Sum-rule bounds on the polarizability of MgBe⁺

MgBe⁺ has a bond of 2.63 Å, with z pointing from Mg to Be. Ĥ is the Coulomb Hamiltonian of 3 electrons in all 26 cc-pVDZ orbitals outside a frozen core of 12 electrons, where Hartree–Fock (ROHF) fills 5σ² 6σ¹. Its rounded integrals define a finite-basis problem, not the continuum one. Energies are in Eh, with totals counted from E(ROHF) = −213.959 Eh. The lowest spin-averaged Fock levels are 5σ −0.561 (69% on Be), 6σ −0.312 (79% on Mg), 2π −0.153 (52% on Be), 7σ −0.148 (70% on Be), 3π −0.079 (54% on Mg) and 8σ −0.036. Percentages are uncertified weights of orbitals on atoms and, below, of vectors in excitations i → a of the ROHF determinant (only the largest are listed).

ψ is the lowest of 1628 ²A₁ states (in C₂v). An excited state n, at ω above it, has strength s = |⟨n|Z|ψ⟩|², where Z sums the electrons' coordinates. Bound α_zz = 2Σs/ω, and likewise α_xx, in atomic units, from the sums m_k = Σsωᵏ, which are expectation values in ψ, and a sharp floor under ω. Bounds are rounded outwards. Widths are taken from the printed bounds; other table entries, intermediate steps and diagnostics use unrounded values.

Z takes ψ into 1627 excited ²A₁ states, as 64% 6σ → 7σ, 15% 5σ → 6σ and 4.8% 5σ → 7σ. The lowest (49% 6σ → 7σ) has ω ≥ Δ = 0.069. Both ψ and Δ come from an untimed diagonalization, and are then verified. The sums are m₀ = 9.20480, m₁ = 1.39027, m₂ = 0.295854 and m₃ = 0.111200. Putting every ω at Δ gives Unsöld's α_zz ≤ 2m₀/Δ = 18.410/0.069 ≈ 267. The mean is a₁ = m₁/m₀ = 0.15104, so by convexity α_zz ≥ 18.410/0.15104 ≈ 121. With the variance b₁² = m₂/m₀ − a₁² ≈ 0.009329, the worst case is a 2×2 matrix with elements a₁, b₁ and a* that has one level at Δ. That needs a* = 0.069 + 0.009329/(0.15104 − 0.069) ≈ 0.1827, so α_zz ≤ 18.410/(0.15104 − 0.009329/0.1827) ≈ 185. From m₃ the true element is a₂ ≈ 0.6236, and 18.410/(0.15104 − 0.009329/0.6236) ≈ 135 is a lower bound again. In general the sums through m_2k fix k Lanczos steps, and α_zz = 2m₀/(a₁ − b₁²/(a₂ − b₂²/…)). As the derivatives of 1/ω alternate in sign, this is too low when cut off after a_k (Gauss), and too high when closed by the a* that puts a pole at Δ (Radau):
k | a_k | b_k | a* | α_zz ≥ | ≤ | width/middle
1 | 0.1510 | 0.09659 | 0.1827 | 121 | 185 | 42%
2 | 0.6236 | 0.3380 | 0.3281 | 135 | 158 | 16%
3 | 0.7847 | 0.5252 | 0.6732 | 139 | 152 | 8.9%
4 | 1.362 | 0.7248 | 0.8316 | 142.4 | 148.7 | 4.3%
5 | 1.232 | 0.5806 | 0.9116 | 144.7 | 148.0 | 2.3%
6 | 1.351 | 0.6982 | 1.179 | 146.2 | 147.8 | 1.1%
7 | 1.529 | 0.6266 | 1.192 | 147.21 | 147.73 | 0.35%
8 | 1.598 | 0.6273 | 1.040 | 147.54 | 147.71 | 0.12%
9 | 1.474 | 0.6316 | 0.9881 | 147.647 | 147.701 | 0.037%

The 9 steps take 22 ms. At k = 2, Gauss puts the rounded strengths 8.863 at 0.132 and 0.342 at 0.643, and Radau 3.121 at 0.069, 5.962 at 0.180 and 0.121 at 0.854. The uncertified spectrum's main lines are 1.73 at 0.069 (49% 6σ → 7σ), 6.79 at 0.145 (41% 5σ → 6σ) and 0.125 at 0.356 (25% 5σ² → 6σ 7σ). Radau's pole at Δ gives 58% of its bound, and the real level 34% of α_zz. The upper side has 43% of the unrounded slack. The oscillator strengths sum to 2m₁ = 2.78, against 3 active electrons.

X takes ψ into 1462 excited ²B₁ states, as 45% 5σ → 2π and 33% 6σ → 3π. The lowest (72% 6σ → 2π) has ω ≥ Δ = 0.076. Here m₀ = 5.983, so α_xx ≤ 11.97/0.076 ≈ 158, and then:
k | a_k | b_k | a* | α_xx ≥ | ≤ | width/middle
1 | 0.2264 | 0.09327 | 0.1338 | 52.8 | 74.2 | 34%
2 | 0.6265 | 0.3215 | 0.2857 | 56.3 | 61.9 | 9.5%
3 | 0.7274 | 0.3789 | 0.4011 | 57.4 | 59.5 | 3.6%
4 | 0.9759 | 0.5524 | 0.6069 | 57.80 | 58.76 | 1.6%
5 | 1.286 | 0.6205 | 0.6429 | 58.00 | 58.47 | 0.81%
6 | 1.450 | 0.6442 | 0.5904 | 58.09 | 58.31 | 0.38%

By each table's last row, the anisotropy α_zz − α_xx lies in [89.337, 89.611], and its sign is settled at k = 1. The mean, (α_zz + 2α_xx)/3, lies in [87.94, 88.11]. At a frequency ν < 0.069, 2/ω becomes 1/(ω − ν) + 1/(ω + ν). At k = 9, the ν² coefficient of α_zz lies in [14911, 15022], and α_zz(ν) in:
ν | k = 1 | k = 2 | k = 9
0.021 | [124, 201] | [138, 168] | [154.72, 154.85]
0.041 | [131, 270] | [149, 211] | [182.57, 183.23]
0.062 | [146, 836] | [173, 546] | [356, 379]

Changing Mg–Be from 2.63 Å, with new orbitals:
Mg–Be | Δ | m₀ | a₁ | b₁ | α_zz at k = 1 | at k = 9
3.10 Å | 0.064 | 9.404 | 0.1437 | 0.0641 | [130, 174] | [138.940, 138.978]
3.60 Å | 0.059 | 9.641 | 0.1371 | 0.0634 | [140, 192] | [153.00, 153.11]
4.20 Å | 0.058 | 9.118 | 0.1433 | 0.0756 | [127, 187] | [149.26, 149.42]

So α_zz is lower at 3.10 Å than at any other value shown, and α_zz is higher at 3.60 Å than at any other value shown.